Free energy of a spin-1/2 Heisenberg cluster on a ring of 8

Quantum spins a, b, c, d, e, f, g, h of size 1/2 have H = ΣJ S·S′ = a·b + c·d + e·f + g·h + 2 (a·h + b·c + d·e + f·g). With ħ and Boltzmann's constant 1, bound F = −T ln Z at T = 1.

Bounds are rounded outwards (lower ones down, upper ones up), and the gaps between them come from the printed numbers.

There are 2⁸ = 256 states. With X = S(S + 1) = 3/4, the means mₙ of Hⁿ over them are m₁ = 0, m₂ = ΣJ²XX′/3 = (4×(3/4)² + 4×4×(3/4)²)/3 = 15/4 and, with no triangles, m₃ = −ΣJ³XX′/6 = −(4×(3/4)² + 4×8×(3/4)²)/6 = −27/8. Exact integer traces give the next ones as 1203/32, −3195/32, 20643/32, −88641/32.

Adding angular momenta, a·b ≥ −3/4, 2 a·h ≥ −3/2, 2 b·c ≥ −3/2, c·d ≥ −3/4, 2 d·e ≥ −3/2, e·f ≥ −3/4, 2 f·g ≥ −3/2 and g·h ≥ −3/4, so H ≥ −9. Parallel spins give the ceiling 3.

Z/256 is the mean over the spectrum of φ(x) = exp(−x), whose derivatives alternate in sign. A Gauss, Radau or Lobatto rule replaces the spectrum by a few weighted nodes with the same first K moments. It fixes none, one or both of those two ends as nodes, and the others are the roots of an orthogonal polynomial. By Hermite's remainder it overestimates Z if it has a node at −9, and otherwise underestimates it.
K = 2: Radau gives (5/113) φ(−9) + (108/113) φ(5/12) ≈ 358.5 + 0.6, so F ≥ −11.429.
   Radau gives (12/17) φ(−5/4) + (5/17) φ(3) ≈ 2.4638 + 0.0146, so F ≤ −6.452.
K = 3: Lobatto gives (53/4056) φ(−9) + 0.7438 φ(−51/62) + (461/1896) φ(3) ≈ 105.9 + 1.7 + 0.01, so F ≥ −10.224.
   Gauss, from the roots of 20x² + 18x − 75, gives 0.38683 φ((−9 − √1581)/20) + 0.6132 φ((−9 + √1581)/20) ≈ 4.430 + 0.132, so F ≤ −7.062.
K = 4: Radau, from the roots of 3688x² + 696x − 12737, gives 0.003907 φ(−9) + 0.4633 φ(−1.955) + 0.5328 φ(1.766) ≈ 31.66 + 3.27 + 0.09, so F ≥ −9.102.
   Radau, from the roots of 424x² + 1256x − 497, gives 0.20758 φ(−3.3158) + 0.6382 φ(0.3535) + 0.1542 φ(3) ≈ 5.718 + 0.448 + 0.008, so F ≤ −7.365.
K = 5: Lobatto, from the roots of 180344x² + 391044x − 329173, gives 0.001422 φ(−9) + 0.27441 φ(−2.8164) + 0.5897 φ(0.6481) + 0.1345 φ(3) ≈ 11.523 + 4.587 + 0.308 + 0.007, so F ≥ −8.344.
   Gauss, from the roots of x³ + 2.6034x² − 7.6820x − 6.3877, gives 0.10260 φ(−4.0977) + 0.5346 φ(−0.7079) + 0.3628 φ(2.202) ≈ 6.177 + 1.085 + 0.040, so F ≤ −7.533.
K = 6: Radau, from the roots of x³ + 1.730x² − 7.847x − 3.370, gives 0.0004964 φ(−9) + 0.1445 φ(−3.634) + 0.5325 φ(−0.4021) + 0.3225 φ(2.306) ≈ 4.02 + 5.47 + 0.80 + 0.03, so F ≥ −7.880.
   Radau, from the roots of x³ + 4.782117x² − 1.227976x − 8.941538, gives 0.0575814 φ(−4.63026) + 0.40891 φ(−1.4676) + 0.4357 φ(1.316) + 0.09782 φ(3) ≈ 5.904 + 1.774 + 0.117 + 0.005, so F ≤ −7.599.

Twenty traces took 0.04 s. Gaps are relative to −T ln 256 − F, which is 2.10 at the last row's midpoint, and some odd K are skipped.
K | F ≥ | F ≤ | gap
6 | −7.880 | −7.599 | 13%
7 | −7.724 | −7.631 | 4.4%
8 | −7.665 | −7.641 | 1.1%
9 | −7.6493 | −7.6438 | 0.26%
10 | −7.6461 | −7.6447 | 0.067%
12 | −7.644943 | −7.644911 | 0.0015%
14 | −7.64491590 | −7.64491531 | 2.8×10⁻⁵%
For the lower bound at K = 6, the floor −6.23 from a certified diagonalization gives −7.682.

The susceptibility has χT = tr M²e^(−H/T)/Z, with M = ΣSᶻ. The same rules bound that trace, on the spectrum weighted by M², and it is divided by the opposite bound on Z. The mean of M² over all states is ΣX/3 = 2, that of M²H is (2/9)ΣJXX′ = 3/2, and higher powers of H give 29/4, 135/16, 429/8, 579/16. With K = 12:
T | F ≥ | F ≤ | χT ≥ | χT ≤
4 | −22.681 | −22.680 | 1.622 | 1.623
2 | −12.133 | −12.132 | 1.261 | 1.262
1 | −7.645 | −7.644 | 0.694 | 0.695
1/2 | −6.40 | −6.37 | 0.17 | 0.19
1/4 | −7.05 | −6.21 | 0.0003 | 2.20